Weighted clusters for a compass–Γ-type model on a bond-depleted ruby lattice, K = (1, 1, 1), Γ = 0.5

Spins 1/2 with Pauli matrices σ = (X, Y, Z) sit on an infinite ruby lattice with 1/4 of its bonds removed. Its 2D cell has six sites (A1 to A3, B1 to B3), and B2(1,0) is B2 shifted by (1,0) cells. Each cell's nine bonds form three symmetry classes:
class 1, K₁ = 1: x-bonds A1–A2, A1–A3, A2–A3 (making triangles)
class 2, K₂ = 1: y-bonds A1–B1, A2–B2(1,0), A3–B3(0,−1) (making dimers)
class 3, K₃ = 1: x-bonds A1–B2, A2–B3, A3–B1(1,−1) (making dimers)
H = Σ K σᵞᵢσᵞⱼ + Γ Σ (σᵅᵢσᵝⱼ + σᵝᵢσᵅⱼ) counts each bond once, with Γ = 0.5. Here γ is the bond's own axis, and α and β are the other two. Bound the ground-state energy per site, e.

Bounds are rounded outwards (lower ones down, upper ones up). Unless stated otherwise, gaps and percentages come from the printed numbers.

Let k₁, k₂, k₃ be the means of ⟨σᵞσᵞ⟩ over each class and g₁, g₂, g₃ those of ⟨σᵅσᵝ + σᵝσᵅ⟩ over each class. Then e = 0.5 k₁ + 0.5 k₂ + 0.5 k₃ + 0.25 g₁ + 0.25 g₂ + 0.25 g₃. One bond is diagonal in Bell states, with levels −1, −1, 0, 2. Term by term, e ≥ −(3/2) × 1 = −1.5000.

Any state bounds e from above. These repeat a unit along the given cell vectors, perhaps with commuting or disjoint gates on top, so that interval arithmetic can evaluate them on the infinite lattice.
optimized unit | repeated by | e ≤
twelve unentangled spins | (1,0) (1,−2) | −0.8985
twelve spins with 18 commuting gates exp(−iθSᶻSᶻ), one a bond, in local axes | (1,0) (1,−2) | −0.9283
one 12-site cluster | (1,0) (1,−2) | −0.9280
one 12-site cluster joined by three 4-site gates | (1,0) (1,−2) | −0.9349

For Anderson's cluster bound, spread one cell's total couplings, 3 for k₁, 3 for k₂, 3 for k₃, 1.5 for g₁, 1.5 for g₂ and 1.5 for g₃, over the matching terms in a cluster, to make an operator W. Averaged over its symmetry copies, ⟨W⟩ = 6e in the ground state, so e ≥ λ/6 for its lowest eigenvalue λ. The weights can be tuned, and other terms added with weights that cancel over equivalent places, since neither changes that average. These are four of 28 clusters tried with tuned weights, each the best trade-off of bound and simplicity in its size range, except III, picked as a weaker contrast:
I, A1 with its four neighbours and one further site: A1, A3, A2, B1, B2, A2(−1,0)
II, a class-2 bond with its four neighbours and two further sites: A1, B1, A2, A3, A3(−1,1), B2, A2(−1,0), B3(−1,0)
III, A1 with its four neighbours and three further sites: A1, A3, A2, B1, B2, B3(0,−1), B3, B2(1,0)
IV, B1 with its two neighbours and seven further sites: B1, A1, A3(−1,1), A2, A3, A2(−1,1), A1(−1,1), B2, B3(−1,0), A2(−1,0)

The table has certified lower bounds on e, with the number of free weights in brackets. The gap is from a row's best bound to the best trial state's energy, relative to that energy's magnitude, 0.9349.
cluster | sites | bonds by class | equal weights | tuned weights | added pair terms | gap | seconds
I | 6 | 3+2+1 | −1.0414 | −1.0359 (6) | −0.9866 (30) | 5.5% | 0.3
II | 8 | 3+3+3 | −0.9944 | −0.9856 (12) | −0.9620 (114) | 2.9% | 7
III | 8 | 3+3+2 | −1.0562 | −1.0345 (10) | −1.0229 (149) | 9.4% | 15
IV | 10 | 6+3+3 | −0.9844 | −0.9805 (18) | not run | 4.9% | 5
On II, tuned weights close 15% of the gap from −0.9944 and added pair terms 40%.

Number the sites of II from 1 to 8. Each row's terms share its weight evenly.
for | terms | equal weight | mean in a ground state of that W | tuned weight
k₁ | 1–3 | 1 | −0.060 | 1
k₁ | 1–4 | 1 | −0.060 | 1
k₁ | 3–4 | 1 | −0.417 | 1
k₂ | 1–2 | 1 | −0.560 | 1.16
k₂ | 5–8 | 1 | −0.424 | 0.96
k₂ | 6–7 | 1 | −0.656 | 0.88
k₃ | 1–6 | 1 | −0.322 | 1.16
k₃ | 2–5 | 1 | −0.628 | 1.04
k₃ | 7–8 | 1 | −0.568 | 0.8
g₁ | 1–3 | 0.5 | −0.794 | 0.45
g₁ | 1–4 | 0.5 | −0.794 | 0.44
g₁ | 3–4 | 0.5 | −0.555 | 0.61
g₂ | 1–2 | 0.5 | −0.382 | 0.56
g₂ | 5–8 | 0.5 | −0.486 | 0.47
g₂ | 6–7 | 0.5 | −0.286 | 0.47
g₃ | 1–6 | 0.5 | −0.599 | 0.47
g₃ | 2–5 | 0.5 | −0.296 | 0.59
g₃ | 7–8 | 0.5 | −0.351 | 0.44
Equal weights let k₁ be −0.417 on 3–4 but −0.060 on the equivalent 1–4. Tuning gives these two terms the weights 1.0 and 1.0, and both means become −0.179 in a mixture of the tuned W's lowest states. With these rounded weights, interval Cholesky factorization proves W ≥ −5.9143, so e ≥ −0.9858. The table's −0.9856 comes from a separate certificate, with the weights tuned to seven decimals.

That optimum still tells apart operators that the lattice makes equivalent. Added terms equalize the sets (a), (b) and (c) in turn, each the best of up to four tried, using six of the 102 further free weights.
set | added terms | mean just before its turn | weight
(a) | Y₁Y₆ | 0.737 | 0.077
(a) | Y₂Y₅ | 0.000 | −0.052
(a) | Y₇Y₈ | 0.000 | −0.025
(b) | Z₁Z₃ | 0.335 | −0.148
(b) | Z₁Z₄ | 0.335 | −0.148
(b) | Z₃Z₄ | 0.634 | 0.296
(c) | Z₁X₈ | 0.241 | 0.087
(c) | X₂Z₇ | 0.042 | −0.07
(c) | Z₅X₆ | 0.124 | −0.017
The 18 earlier weights are now 1.035, 1.035, 0.93, 1.338, 0.663, 0.999, 1.392, 0.866, 0.742, 0.613, 0.612, 0.275, 0.627, 0.315, 0.558, 0.611, 0.499, 0.39. With this rounding, W ≥ −5.8042, so e ≥ −0.9674, a gain of 0.0184. With unrounded weights, the three steps bring 35%, 57% and 8% of the gain. The table's −0.9620 comes from a separate certificate, with all 114 free weights tuned to seven decimals.

The best lower bound is the table's entry for II with added pair terms, whose certificate isn't printed. So −0.9620 ≤ e ≤ −0.9349, which is 0.0364 to 0.0635 below the unentangled state's −0.8985. Diagonalizing 12 sites with periods (1,0) (1,−2) gives an uncertified −0.9424.
uncertified mean | optimum of cluster II | best trial state | difference × coefficient in e
k₁ | −0.2164 | −0.2020 | 0.0072
k₂ | −0.5190 | −0.4714 | 0.0238
k₃ | −0.5062 | −0.4713 | 0.0175
g₁ | −0.5265 | −0.5121 | 0.0036
g₂ | −0.4125 | −0.4713 | −0.0147
g₃ | −0.4256 | −0.4667 | −0.0103
The last column adds up to 0.0271, which is cluster II's gap.

Retuning cluster II, without added terms, at other values of Γ gives these bounds, beside some of its uncertified means:
Γ | e ≥ | g₁ | g₂ | g₃
−0.1 | −0.8160 | 0.14 | 0.08 | 0.04
0.1 | −0.8160 | −0.14 | −0.08 | −0.04
0.3 | −0.8677 | −0.42 | −0.21 | −0.21
0.7 | −1.1594 | −0.83 | −0.50 | −0.61
0.9 | −1.3667 | −0.91 | −0.57 | −0.71
1.3 | −1.8340 | −1.00 | −0.59 | −0.87
Used as a trial state at another Γ, the original ground state has energy e + (0.5 g₁ + 0.5 g₂ + 0.5 g₃)(Γ − 0.5), which can't be below that row's bound. Since e ≤ −0.9349, Γ = 0.9 gives 0.5 g₁ + 0.5 g₂ + 0.5 g₃ ≥ (−1.3667 + 0.9349)/0.4 ≥ −1.080 and Γ = 0.3 gives 0.5 g₁ + 0.5 g₂ + 0.5 g₃ ≤ (−0.8677 + 0.9349)/(−0.2) ≤ −0.336.